A spin-3 Bose gas with collision energies 0, 8, 5, 9: bounds for all particle numbers

N bosons of spin f = 3 share one spatial mode, so each has 7 states. With n_F the number of pairs of total spin F = 0, 2, 4, 6,
H = 8 n₂ + 5 n₄ + 9 n₆.
Bound the ground-state energy E_N for every N, and the energy per pair e = lim 2E_N/N².

Bounds are rounded outwards (lower ones down, upper ones up).

The energy per pair is linear in the fractions x_F of pairs with each F, and any condensate bounds it from above. In one Zeeman state the x_F are squared Clebsch–Gordan coefficients, and the energies are about 9 for |3⟩, 7.182 for |2⟩, 7.675 for |1⟩ and 6.589 for |0⟩. The lowest has x = (1/7, 4/21, 18/77, 100/231). Among all superpositions of two Zeeman states, the following have the two lowest interior minima. The state √p |2⟩ + √(1 − p) |−2⟩ has (79/11) p² + (79/11) (1 − p)² + (598/77) p(1 − p), which is 426/77 ≤ 5.533 at p = 1/2. The state √p |3⟩ + √(1 − p) |0⟩ has 9 p² + (1522/231) (1 − p)² + (126/11) p(1 − p), which is 67329/10505 ≤ 6.410 at p = 199/955. A search over all 7 amplitudes finds nothing below the best of these, so e ≤ 5.533, with x ≈ (0.143, 0, 0.545, 0.312).

For k = 1, …, 6, the rank-k multipole's square, N + 2 Σ R_k(F) n_F with the 6j symbol R_k(F) = 7{3 3 F; 3 3 k}, isn't negative. So G_k = Σ R_k(F) x_F ≥ −1/(N − 1), which tends to 0. Minimizing over the x_F under such conditions bounds e from below. Start from e ≥ 0 at x₀ = 1, and each time impose the violated one that gains most.
1. G₁ = (−12 x₀ − 9 x₂ − 2 x₄ + 9 x₆)/12 is −1 there. Imposing G₁ ≥ 0 gives e ≥ 5.142, at x₀ = 3/7 and x₆ = 4/7. In its place, G₃ (which was −1.0) would give 4.285 and G₅ (which was −1.0) would give 3.975.
2. G₃ = (−6 x₀ + x₂ + x₄ + x₆)/6 is −1/3 there. Imposing G₃ ≥ 0 gives e ≥ 5.532, at x₀ = 1/7, x₄ = 6/11 and x₆ = 24/77. In its place, G₅ (which was −0.42) would give 5.532.
All 6 now hold. As Σ x_F = 1,
8 x₂ + 5 x₄ + 9 x₆ = 426/77 + (48/11) G₁ + (90/77) G₃ + (61/11) x₂,
so for every N, (426/77) N(N − 1) − (426/77) N ≤ 2E_N ≤ (426/77) N(N − 1).

The two sides meet: e = 426/77, against a mean of 101/14 over all pair states. So the condensate √(1/2) |2⟩ + √(1/2) |−2⟩ is a global minimum, and any other also has G₁ = G₃ = x₂ = 0. Unrounded, the best condensate has G₁ = 0, G₂ = 0, G₃ = 0, G₄ ≈ 0.42, G₅ = 0, G₆ ≈ 0.17.

At finite N, the bounds on E_N are:
N | ≥ (same certificate) | ≥ (linear program at this N) | ≤ (diagonalization) | ≤ (condensate)
8 | 132.7 | 132.7 | 134.7 | 155.0
9 | 174.2 | 174.2 | 179.1 | 199.2
12 | 331.9 | 331.9 | 335.0 | 365.2
16 | 619.6 | 619.6 | 623.9 | 663.9
24 | 1460.5 | 1460.5 | 1467.1 | 1527.0